Energy bounds for the spin-1 transverse-field Ising chain with nickel-mean bonds

An infinite chain has spins Sₙ of length 1 (ħ = 1). A bond of type A adds −SˣₙSˣₙ₊₁ to H, and one of type B adds −0.25 SˣₙSˣₙ₊₁. Each site adds −0.5 Sᶻₙ. The letters are those of the infinite word that A → ABBB, B → A generates. Bound the ground-state energy per site, e.

Bounds are rounded outwards (lower ones down, upper ones up). Gaps come from the printed bounds.

The word begins ABBBAAAABBBABBBABBBABBBA. The letter counts transform by [[1, 1], [3, 0]], with leading eigenvalue (1 + √13)/2, so A and B have frequencies (−1 + √13)/6 and (7 − √13)/6. Counting longer words in the substituted ones gives theirs likewise. Share each term equally among the windows of three spins that hold it. H is the sum of the windows' operators, so e is at least the mean of their lowest levels.

bonds | frequency | operator | lowest level
AA | (−5 + 2√13)/9 | −0.5 Sˣ₁Sˣ₂ − 0.5 Sˣ₂Sˣ₃ − (1/6) Sᶻ₁ − (1/6) Sᶻ₂ − (1/6) Sᶻ₃ | −1.0695
AB | (7 − √13)/18 | −0.5 Sˣ₁Sˣ₂ − 0.125 Sˣ₂Sˣ₃ − (1/6) Sᶻ₁ − (1/6) Sᶻ₂ − (1/6) Sᶻ₃ | −0.7657
BA | (7 − √13)/18 | −0.125 Sˣ₁Sˣ₂ − 0.5 Sˣ₂Sˣ₃ − (1/6) Sᶻ₁ − (1/6) Sᶻ₂ − (1/6) Sᶻ₃ | −0.7657
BB | (7 − √13)/9 | −0.125 Sˣ₁Sˣ₂ − 0.125 Sˣ₂Sˣ₃ − (1/6) Sᶻ₁ − (1/6) Sᶻ₂ − (1/6) Sᶻ₃ | −0.5273

So e ≥ −0.7505.

From above, cut the chain into blocks in symmetrized ground states, so that cut bonds average to zero. For example, open blocks have ground energies −1.307 for A, −1.016 for B, −3.373 for AAA, −2.865 for AAB, −2.367 for ABB, −2.386 for BAB and −2.051 for BBB. Optimized cuts give e ≤ −0.586 for blocks of up to 2 spins, −0.655 for 4, −0.704 for 6, −0.708 for 8 and −0.709 for 10. With up to six, the main blocks are AAAAB (30% of the spins), BAB (22%) and BAAAA (19%). After 8 substitutions A and B become blocks of 1159 and 508 spins that tile the chain with the frequencies of A and B. On them, matrix-product states of bond dimension 16 have energies of at most −833.51 and −362.22, so the mean energy over the mean length gives e ≤ −0.7169.

In the optimized lower bounds below, each window may pass to the next any operator on their common spins, which can beat the shares printed above. A gap is the distance to −0.7169, as a fraction of |e| ≈ 0.7169.

spins | words | equal shares | gap | optimized | gap | time
3 | 4 | −0.7505 | 4.7% | −0.734 | 2.4% | 0.1 s
4 | 7 | −0.743 | 3.6% | −0.7232 | 0.88% | 0.7 s

Hence −0.7232 ≤ e ≤ −0.7169. The lower bound comes from the optimized windows of four spins in this table, by a separate certificate that is not printed.